Order of two Bloch levels at Γ in a body-centred orthorhombic lattice with space group Imm2

A particle in the infinite continuum has H = −∇² + V, with

V = −0.8 C₁ + 0.6 C₂ + 0.3 C₃
C₁ = cos y cos z
C₂ = cos y sin z
C₃ = cos x cos z

The coordinates are the phases bᵢ·r of the conventional cell's reciprocal basis, so ∇² = ∂x² + 0.75∂y² + 1.25∂z², with energies in units of ħ²b₁²/2m. Reciprocal vectors G = (h, j, l) have integer entries with h + j + l even, and |G|² = h² + 0.75j² + 1.25l².

At Bloch vector k = (0, 0, 0), sector A is even under (x, y, z) → (−x, −y, z), and odd under (−x, y, z). Sector B is odd under (−x, y, z) and (−x, −y, z). Bound their lowest levels, E_A and E_B, and Δ = E_B − E_A.

Bounds are rounded outwards (lower ones down, upper ones up). Percentages and bounds on Δ come from the printed numbers.

Term by term V ≥ −(0.8×1 + 0.6×1 + 0.3×1) = −1.7, and subdividing the cell proves V ≥ v = −1.26.

Sector A has symmetrized waves of kinetic energy 1.75, 5.25, 5.25, …, of which eleven are needed.

function | kinetic energy t | mean square
f₁ = sin x sin y | 1.75 | 1/4
f₂ = sin x sin 2y cos z | 5.25 | 1/8
f₃ = sin x sin 2y sin z | 5.25 | 1/8
f₄ = sin 2x sin y cos z | 6 | 1/8
f₅ = sin x sin y cos 2z | 6.75 | 1/8
f₆ = sin x sin y sin 2z | 6.75 | 1/8
f₇ = sin 2x sin 2y | 7 | 1/4
f₈ = sin x sin 3y | 7.75 | 1/4
f₉ = sin 2x sin 2y cos 2z | 12 | 1/8
f₁₀ = sin x sin 3y cos 2z | 12.75 | 1/8
f₁₁ = sin x sin 3y sin 2z | 12.75 | 1/8

C₁f₁ = (1/2) f₂
C₂f₁ = (1/2) f₃
C₃f₁ = (1/2) f₄
Vf₁ = −0.4 f₂ + 0.3 f₃ + 0.15 f₄
C₁f₂ = (1/4) f₁ + (1/4) f₅ + (1/4) f₈ + (1/4) f₁₀
C₂f₂ = (1/4) f₆ + (1/4) f₁₁
C₃f₂ = (1/4) f₇ + (1/4) f₉
Vf₂ = −0.2 f₁ − 0.2 f₅ + 0.15 f₆ + 0.075 f₇ − 0.2 f₈ + 0.075 f₉ − 0.2 f₁₀ + 0.15 f₁₁

So f₁ has energy θ = 1.75, and squared couplings (after normalization) w₂ = 0.4²/2 = 0.08, w₃ = 0.3²/2 = 0.045 and w₄ = 0.15²/2 = 0.01125. Orthogonal to f₁ and f₂, H ≥ t + v ≥ 5.25 − 1.26 = 3.99. So E = 1.7037 is a lower bound if the Schur complement of H − E on f₁ and f₂ is nonnegative. Each other function lowers that by at most the product of its couplings over t + v − E, which leaves 1/4 × [[a, b], [b, c]], with
a = 0.0463 − 0.045/2.2863 − 0.01125/3.0363 ≥ 0.02291
c = 1.77315 − 0.03125/3.7863 − 0.005625/4.0363 − 0.04/4.7863 − 0.0028125/9.0363 − 0.03125/9.7863 ≥ 1.75164
b = −0.2
As a > 0 and ac ≥ b², E_A ≥ 1.7037. From above, f₁ + u f₂ has energy (1.75 − 0.4 u + 2.625 u²)/(1 + 0.5 u²), and u = 0.11 gives E_A ≤ 1.7274.

Sector B starts at t = 1.75, 2.25, 2.25, …, of which ten are needed.

function | t | mean square
g₁ = sin x cos y | 1.75 | 1/4
g₂ = sin x sin z | 2.25 | 1/4
g₃ = sin x cos z | 2.25 | 1/4
g₄ = sin 2x | 4 | 1/2
g₅ = sin x cos 2y sin z | 5.25 | 1/8
g₆ = sin x cos 2y cos z | 5.25 | 1/8
g₇ = sin 2x cos y cos z | 6 | 1/8
g₈ = sin x cos y sin 2z | 6.75 | 1/8
g₉ = sin x cos y cos 2z | 6.75 | 1/8
g₁₀ = sin 2x cos 2z | 9 | 1/4

C₁g₁ = (1/2) g₃ + (1/2) g₆
C₂g₁ = (1/2) g₂ + (1/2) g₅
C₃g₁ = (1/2) g₇
Vg₁ = 0.3 g₂ − 0.4 g₃ + 0.3 g₅ − 0.4 g₆ + 0.15 g₇
C₁g₃ = (1/2) g₁ + (1/2) g₉
C₂g₃ = (1/2) g₈
C₃g₃ = (1/4) g₄ + (1/4) g₁₀
Vg₃ = −0.4 g₁ + 0.075 g₄ + 0.3 g₈ − 0.4 g₉ + 0.075 g₁₀

Here θ = 1.75, and w₂ = 0.3² = 0.09, w₃ = 0.4² = 0.16, w₅ = 0.3²/2 = 0.045, w₆ = 0.4²/2 = 0.08 and w₇ = 0.15²/2 = 0.01125. Keeping g₁ and g₃, with E = 0.86 below 2.25 − 1.26:
a = 0.89 − 0.09/0.13 − 0.125/3.13 − 0.01125/3.88 ≥ 0.154
c = 1.39 − 0.01125/1.88 − 0.125/4.63 − 0.005625/6.88 ≥ 1.356
b = −0.4
As a > 0 and ac ≥ b², E_B ≥ 0.86. From above, g₁ + u g₃ has energy (1.75 − 0.8 u + 2.25 u²)/(1 + u²), and u = 0.55 gives E_B ≤ 1.53.

So far −0.8674 ≤ Δ ≤ −0.1737, which already puts B lower. Now let P project on a sector's n functions of least kinetic energy, listed above or not. Ritz's upper bound ignores the rest. Schur's lower bound keeps the couplings to them, but lowers V to −1.26 among them. Aronszajn's lowers W = V + 1.26 ≥ 0 to WP(PWP)⁻¹PW, and also bounds the second level, which Temple's inequality needs.

sector | n | Ritz (upper) | Schur | Aronszajn | Temple | (upper − best lower)/splitting | time
A | 1 | 1.750 | 1.691 | 1.694 | 1.689 | 18% | 5 ms
A | 3 | 1.7147 | 1.7104 | 1.7104 | 1.7101 | 1.4% | 3 ms
A | 7 | 1.71192 | 1.71150 | 1.71152 | 1.71124 | 0.13% | 3 ms
A | 16 | 1.7115867 | 1.7115853 | 1.7115853 | 1.7115822 | 0.00046% | 6 ms
B | 1 | 1.75 | 0.73 | 0.89 | no bound | 282% | 3 ms
B | 3 | 1.441 | 1.393 | 1.396 | 1.262 | 15% | 4 ms
B | 8 | 1.415 | 1.403 | 1.404 | 1.358 | 3.6% | 4 ms
B | 21 | 1.406151 | 1.406079 | 1.406080 | 1.405257 | 0.023% | 5 ms
B | 50 | 1.40608660 | 1.40608655 | 1.40608655 | 1.40608547 | 1.6×10⁻⁵% | 8 ms

Hence −0.30550015 ≤ Δ ≤ −0.30549870, and B is lower. Among all the levels at this k (uncertified), E_A is band 5 and E_B is band 3.

First-order perturbation theory gives Δ = 0, missing the splitting. Second order gives 1.75 − 0.125/3.5 − 0.01125/4.25 ≈ 1.7116387 for A, which is provably too high, by about 0.017% of |Δ|. For B it gives 1.75 − 0.25/0.5 − 0.125/3.5 − 0.01125/4.25 ≈ 1.2116387, which is provably too low, by about 64% of |Δ|.

Against E_B ≈ 1.40609, at n = 8 the Ritz value, 1.41436, is 0.00827 too high and the Schur bound, 1.40356, is 0.00253 too low. The omitted part of the state has mean kinetic energy 6.8 and mean potential −0.04 (uncertified), where the bound assumes −1.26. Giving every omitted function the least of their kinetic energies, 6.75, makes the Schur bound 1.40324, which multiplies its error by 1.1. Using the floor −1.7 instead makes the Schur bound 1.40225, which multiplies its error by 1.5.